Lower bounds from spin-reflection positivity for an acyclic C₉H₁₁ radical in the Pariser–Parr–Pople model

The molecule is C₉H₁₁, with the SMILES [CH2]C(C=C)=CC(=C)C=C. Its nine carbons, numbered in that order, have one π orbital each, and the eight bonds are 1–2–3–4, 5–6–7, 8–9, 2–5 and 6–8. The Hamiltonian is H = −t Σ hᵢⱼ + U Σ nᵢ↑nᵢ↓ + Σ Vᵢⱼ(nᵢ − 1)(nⱼ − 1), where hᵢⱼ = Σσ (c†ᵢσ cⱼσ + h.c.) hops along a bond. Here t = 2.4 eV and U = 11.13 eV. The geometry is idealized as flat, with bonds of 1.4 Å and 120° angles; 5–2–3–4, 3–2–5–6, 2–5–6–8 and 5–6–8–9 are trans. The last sum has each pair of atoms once. At r Å apart, Vᵢⱼ is the Mataga–Nishimoto form U/(1 + Ur/14.4) rounded to 0.01 eV, which at the shortest distances gives 5.35 eV at 1.40 Å, 3.87 eV at 2.425 Å and 3.52 eV at 2.80 Å.

E(M) is the lowest energy of this finite lattice model with nine π electrons and Sᶻ = M, that is, with total spin at least M. We certify these energies and the spin gap.

Bounds are rounded outwards (lower ones down, upper ones up), unless marked ≈. Differences and percentages come from the printed numbers, and errors marked < are rounded up.

Atoms 1, 3, 5, 7 and 8 form one sublattice, against four in the other, and we start from half the difference, M = 1/2. Exchange particles and holes for the down spins, with a sign on one sublattice. A state becomes a 126×126 matrix W, indexed by the occupations a of five up electrons and b of five down holes. H acts as L(W) = TW + WT + D∘W, where T is the spinless hopping, ∘ multiplies entries, and D(a, b) = ½Σᵢⱼ Vᵢⱼ(aᵢ − bᵢ)(aⱼ − bⱼ) with Vᵢᵢ = 11.13 eV. Moving one electron from atom 1 to 2 costs D = 11.13 − 5.35 = 5.78 eV. The matrix V has no eigenvalue below 4.67 eV, so the cross term −a·Vb is minus a Gram matrix.

Replacing a Hermitian W by |W| can't raise that term and changes no other, so some lowest state has W₀ ⪰ 0 (Lieb). If W ≻ 0 and L(W) ⪰ eW, then E(1/2) tr(W₀W) = tr(W₀L(W)) ≥ e tr(W₀W). This matrix form of Barta's bound needs only 126×126 factorizations for 15,876 amplitudes. The Hückel levels are ±4.978, ±3.883, ±2.004, ±1.483 and 0 eV. W = 1 has L(W) = 2T, so the lowest five give e ≈ 2×(−12.348) = −24.696 eV. The best determinant found gives −12.88620 eV and a converged Lanczos vector −14.71955 eV. Errors below are measured from the latter, as shares of the correlation energy between the two, 1.83335 eV.

The matrix exp(−βT) is a projected spin-density-wave state, and multiplying its entries by exp(−gD), a Jastrow factor, keeps it positive (β and g are in 1/eV). With tr W² = 1 and δ = 10⁻⁷ added to the diagonal, the largest e and the Rayleigh quotient bracket E(1/2) (a dash is below −100):

β | g = 0 | g = 0.02 | g = 0.05 | g = 0.07 | g = 0.1
0.15 | [−17.8, −10.6] | [−18.3, −9.9] | [−19.0, −8.9] | [−19.5, −8.2] | [−20.1, −7.2]
0.3 | [−50, −13.2] | [−20.1, −13.2] | [−16.3, −12.7] | [−16.8, −12.3] | [−17.7, −11.3]
0.4 | [–, −13.3] | [−44, −13.6] | [−15.9, −13.7] | [−15.9, −13.4] | [−16.7, −12.7]
0.7 | [–, −12.6] | [–, −13.4] | [−32, −14.20] | [−19.7, −14.38] | [−16.3, −14.21]
1.5 | [–, −11.7] | [–, −12.8] | [−56, −13.88] | [−38, −14.29] | [−28, −14.43]
3 | [–, −11.5] | [–, −12.6] | [−78, −13.73] | [−59, −14.16] | [−44, −14.35]

The best lower bound here, at β = 0.4 and g = 0.05, errs by 64%, and the best upper bound, at β = 1.5 and g = 0.1, by 16%. The latter state's own lower bound is worse than that of W = 1. Lanczos vectors grown from W = 1 needn't be positive, so δ is tuned for their lower bounds.

steps | least eigenvalue of W | δ | E(1/2) ≥ | error | E(1/2) ≤ | error
4 | −0.03 | 0.1 | −17.57 | 155% | −12.664 | 112%
8 | −0.009 | 0.1 | −16.90 | 119% | −14.476 | 13%
12 | −0.009 | 0.1 | −18.16 | 188% | −14.700 | 1.1%
16 | −3×10⁻⁴ | 0.003 | −15.91 | 65% | −14.7182 | 0.074%
24 | −8×10⁻⁶ | 3×10⁻⁴ | −14.90 | 9.8% | −14.71955 | <0.0006%
32 | 4×10⁻⁶ | 3×10⁻⁵ | −14.732 | 0.68% | −14.71955 | <0.0006%

After 73 Lanczos steps, W's eigenvalues begin 0.858, 0.248, 0.244, 0.211 and 0.182. With δ = 10⁻⁹ it proves −14.71956 ≤ E(1/2) ≤ −14.71955 eV, in 0.1 s. Other sectors go the same way.

M | size of W | free electrons | E(M) ≥ | E(M) ≤ | E(M) − E(M − 1)
1/2 | 126 | −24.696 | −14.7196 | −14.7195 | –
3/2 | 84 | −21.730 | −12.8760 | −12.8759 | [1.8435, 1.8437]
5/2 | 36 | −17.722 | −10.7060 | −10.7058 | [2.1699, 2.1702]
7/2 | 9 | −9.956 | −5.8340 | −5.8339 | [4.8718, 4.8721]
9/2 | 1 | 0.000 | 0.0000 | 0.0000 | [5.8339, 5.8340]

So the ground state is a doublet, and the lowest state of higher spin is 1.8435 to 1.8437 eV above it, against 2.966 eV for free electrons.